The magnetization curve of the spin-½ Heisenberg three-leg ladder

Each cell n ∈ ℤ has spins aₙ, bₙ and cₙ of length ½ (ħ = 1), and

H = H₀ − h Sᶻ_total, with H₀ = Σₙ [aₙ·aₙ₊₁ + bₙ·bₙ₊₁ + cₙ·cₙ₊₁ + aₙ·bₙ + bₙ·cₙ].

Bound M, the ground state's Sᶻ per cell, for h ≥ 0.

Bounds on energies, M and h are rounded outwards (lower ones down, upper ones up). Widths come from the printed bounds.

Let e(h) be the ground-state energy per cell. At h = 2.4, the translates of

K = a₁·a₂ + b₁·b₂ + c₁·c₂ + 0.5 a₁·b₁ + 0.5 a₂·b₂ + 0.5 b₁·c₁ + 0.5 b₂·c₂ − 1.2 aᶻ₁ − 1.2 aᶻ₂ − 1.2 bᶻ₁ − 1.2 bᶻ₂ − 1.2 cᶻ₁ − 1.2 cᶻ₂

add up to H. The lowest sectors of K begin at −2.475 for total Sᶻ = 0 (20 states), −2.881 for 1 (15), −2.9 for 2 (6) and −2.35 for 3 (1). So e(2.4) ≥ −2.9.

Below, L ≤ e comes in the same way from clusters of up to ten spins, with the best added operator that cancels between translates. These are separate certificates, which are not printed, and L(2.4) = −2.785 improves on the bound from K. A matrix-product state with ⟨H₀⟩ ≤ ε and magnetization m (both rounded safely) gives e ≤ U = ε − hm, rounded up. Reversing all spins shows that M ≥ 0 for h > 0. A ground state at h is a trial state at h′, so (h′ − h)M ≤ U(h) − L(h′), and the best h′ on each side gives the last column. A cluster certificate proves M = 1.5 for h > 3.501.

h | ε | m | U | L | proved M
0 | −1.7992 | 0 | −1.7992 | −1.892 | within ±0.18
0.3 | −1.7903 | 0.0543 | −1.8065 | −1.894 | 0 to 0.27
0.6 | −1.7491 | 0.1441 | −1.8355 | −1.907 | 0 to 0.38
0.9 | −1.6667 | 0.2536 | −1.8949 | −1.963 | 0.003 to 0.50
1.2 | −1.5439 | 0.3704 | −1.9883 | −2.059 | 0.13 to 0.61
1.5 | −1.3817 | 0.4906 | −2.1176 | −2.189 | 0.25 to 0.71
1.8 | −1.1767 | 0.6144 | −2.2826 | −2.351 | 0.37 to 0.84
2.1 | −0.9064 | 0.7529 | −2.4874 | −2.541 | 0.49 to 0.96
2.4 | −0.5785 | 0.8986 | −2.7351 | −2.785 | 0.64 to 1.09
2.7 | −0.2181 | 1.0401 | −3.0263 | −3.062 | 0.80 to 1.23
3 | 0.1418 | 1.1664 | −3.3574 | −3.409 | 0.98 to 1.33
3.3 | 0.559 | 1.2986 | −3.7263 | −3.764 | 1.10 to 1.42
3.6 | 1.25 | 1.5 | −4.15 | −4.15 | 1.5

The trial magnetization rises at every step of this grid until it saturates.

At h = 1.8, the rows 1.2 and 2.4 give (−2.059 + 2.2826)/0.6 ≤ M ≤ (−2.2826 + 2.785)/0.6. That interval depends on the cluster (a run of sites in the order a₁, b₁, c₁, a₂, …) as follows.

best of up to three clusters of each length, by the sum of both L | L(1.2) | L(2.4) | M(1.8) | width, as a part of saturation | time
a₁…c₂ | −2.475 | −2.9 | 0 to 1.03 | 69% | 0.08 s
b₁…b₃ | −2.321 | −2.849 | 0 to 0.95 | 63% | 0.1 s
c₁…a₄ | −2.171 | −2.848 | 0.18 to 0.95 | 51% | 0.3 s
a₁…c₃ | −2.091 | −2.803 | 0.31 to 0.87 | 37% | 1 s
first table (up to 10 spins) | −2.059 | −2.785 | 0.37 to 0.84 | 31% | 10 s

The rounded table can't prove an exactly flat plateau, but it limits how wide one can be. A state of magnetization M has ⟨H₀⟩ ≥ L + hM for every row of the first table. To be a ground state it must lie at or below every trial energy, which is possible only between the fields listed here for chosen values of M.

M | ⟨H₀⟩ ≥ | lowest h | highest h
0 | −1.892 | 0 | (−1.6667 + 1.892)/0.2536 ≤ 0.89
1/2 | −1.439 | (−1.439 + 1.6667)/(0.5 − 0.2536) ≥ 0.92 | (−0.9064 + 1.439)/(0.7529 − 0.5) ≤ 2.11
1 | −0.362 | (−0.362 + 0.9064)/(1 − 0.7529) ≥ 2.20 | (0.1418 + 0.362)/(1.1664 − 1) ≤ 3.03